An acceptor in a spherical valence band in an exchange field

The Luttinger parameters are γ₁ = 1 and γ₂ = γ₃ = 0.25. With spin-3/2 matrices J, in effective atomic units, H = 0.8125p² − 0.25(p·J)² − J_z − 1/r. Enclose E, the lowest level with F_z = L_z + J_z = 5/2 and odd parity, in the 3D continuum.

Bounds are rounded outwards (lower ones down, upper ones up). Gaps and percentages come from the printed numbers.

The bands' inverse masses are 0.5 and 1.5. At p = 0 the states J_z = 3/2, 1/2, −1/2, −3/2 have energies −1.5, −0.5, 0.5 and 1.5, so the lowest edge is E₀ = −1.5. The kinetic energy is ½p·Gp for a 12×12 matrix G, whose symmetric choice has eigenvalues 0 (×4), 1.25 (×6) and 2.25 (×2). The momenta commute, so ½iε_abc J_c can be added to G_ab for free, which makes them 0.5 (×10) and 3.5 (×2).

The kinetic energy is at least 0.25p², and the sector's lowest Coulomb level has n = 2, so E ≥ −1/(2·0.5·2²) − 1.5 ≥ −1.7500. From above, the trial function r e^(−λr) with nℓ, m, spin = 2p, 1, 3/2 has ⟨H⟩ = 0.55λ² − 0.5λ − 1.5, and λ = 0.45 gives E ≤ −1.6136.

To prove E ≥ ε, show that H − ε has no negative eigenvalue. For a share t of the kinetic energy, write H − ε = [t(p² + λ²)/2 − 1/r] + W. The bracket is diagonal in the Sturmians, which are Coulomb functions with the common exponent λ and ⟨1/r⟩ = 1. Its entries are tλn − 1, with n = radial nodes + ℓ + 1, so only the first few are negative. W is a sum of squares ‖Xψ‖². Projecting each Xψ on a few Sturmians can only lower it, and leaves a finite matrix (Bazley–Fox).

Take t = 0.49, λ = 0.82 and ε = −1.6648, so that W = ½p·(G − 0.49)p + diag(0.000062, 1.000062, 2.000062, 3.000062). Drop the last term, which is positive. Let c₁ to c₆ be ψ's coefficients on (nℓ, m, spin) = (2p, 1, 3/2), (3p, 1, 3/2), (4p, 1, 3/2), (4f, 3, −1/2), (4f, 2, 1/2), (4f, 1, 3/2). The bracket is nonnegative on all others, and on these it gives
  −0.1964c₁² + 0.2054c₂² + 0.6072c₃² + 0.6072c₄² + 0.6072c₅² + 0.6072c₆².
Projected on n ≤ 3, the term in p·(G − t)p adds
  0.4173(c₁ + 0.003275c₂ − 0.3142c₃ + 0.8509c₄ − 0.6948c₅ + 0.3805c₆)²
  + 0.004096(c₂ + (√10/5)c₃ − (10√3/61)c₄ + (10√2/61)c₅ − (2√15/61)c₆)²
  + 0.002050(c₃)²
  + 0.01119(c₄ − 0.3678c₅ + (10√5/111)c₆)²
  + 0.007997(c₅ − 0.1265c₆)²
  + 0.006576(c₆)².
The sum has the diagonal 0.221, 0.210, 0.652, 0.921, 0.818, 0.675. Eliminating c₆ down to c₁ gives the pivots 0.675, 0.800, 0.828, 0.632, 0.209, 0.015. With no negative pivots, E ≥ −1.6648.

Now every square is projected on n ≤ N + 1 and ℓ ≤ max ℓ + 1. The upper bound is Rayleigh–Ritz's on n ≤ N, with its own λ, and both are checked in interval arithmetic.
N | max ℓ | functions | λ | t | lower | upper | gap/binding | seconds, given λ
2 | 1 | 1 | 0.8 | 0.49 | −1.663 | −1.6136 | 0.41 | 0.1
3 | 2 | 2 | 0.75 | 0.46 | −1.632 | −1.6136 | 0.15 | 0.1
4 | 3 | 6 | 0.8 | 0.38 | −1.6242 | −1.6201 | 0.034 | 0.1
6 | 5 | 18 | 0.8 | 0.38 | −1.62187 | −1.62146 | 0.0034 | 0.1
8 | 6 | 34 | 1 | 0.24 | −1.621661 | −1.621588 | 6.0e-4 | 0.1
11 | 7 | 74 | 1.2 | 0.16 | −1.6216316 | −1.6216220 | 7.9e-5 | 0.1
15 | 8 | 122 | 1.2 | 0.16 | −1.62162516 | −1.62162391 | 1.0e-5 | 0.2
21 | 9 | 242 | 1.5 | 0.1 | −1.621624292 | −1.621624193 | 8.1e-7 | 0.4
The binding energy obeys 0.121624193 ≤ E₀ − E ≤ 0.121624292, and relative gaps use its lower end. The earlier lower bounds fall short of the best upper one by 106% (heaviest mass) and 35% (the worked projection).

Keeping only the lowest angular momenta, at N = 15 and the same λ, with t searched afresh:
max ℓ | its weight in ψ at N = 21 (uncertified) | lower | upper
1 | 0.9621 | −1.675 | −1.6136
3 | 0.0369 | −1.62252 | −1.62132
5 | 9.1e-4 | −1.621640 | −1.6216172

The best Ritz function's moments (uncertified), with the first trial's in brackets, are ⟨1/r⟩ ≈ 0.251 (0.225), ⟨r⟩ ≈ 5.06 (5.56), ⟨p²⟩ ≈ 0.267 (0.203), ⟨J_z⟩ ≈ 1.50 (1.50) and ⟨J_z²⟩ ≈ 2.24 (2.25).

Other levels, bounded the same way:
sector | level | lower | upper | level − E ≥ | ≤
F_z = 3/2, even | 1 | −2.09181 | −2.09175 | −0.47019 | −0.47012
F_z = 1/2, even | 1 | −1.56629 | −1.56627 | 0.05533 | 0.05536
F_z = 3/2, odd | 1 | −1.67764 | −1.67763 | −0.05602 | −0.05600

Varying the coefficient of −J_z:
coefficient of −J_z | E₀ | binding at least | at most
0 | 0 | 0.15629 | 0.15631
0.5 | −0.75 | 0.12500 | 0.12501
1 | −1.5 | 0.12162 | 0.12163
2 | −3 | 0.11965 | 0.11966
4 | −6 | 0.11857 | 0.11858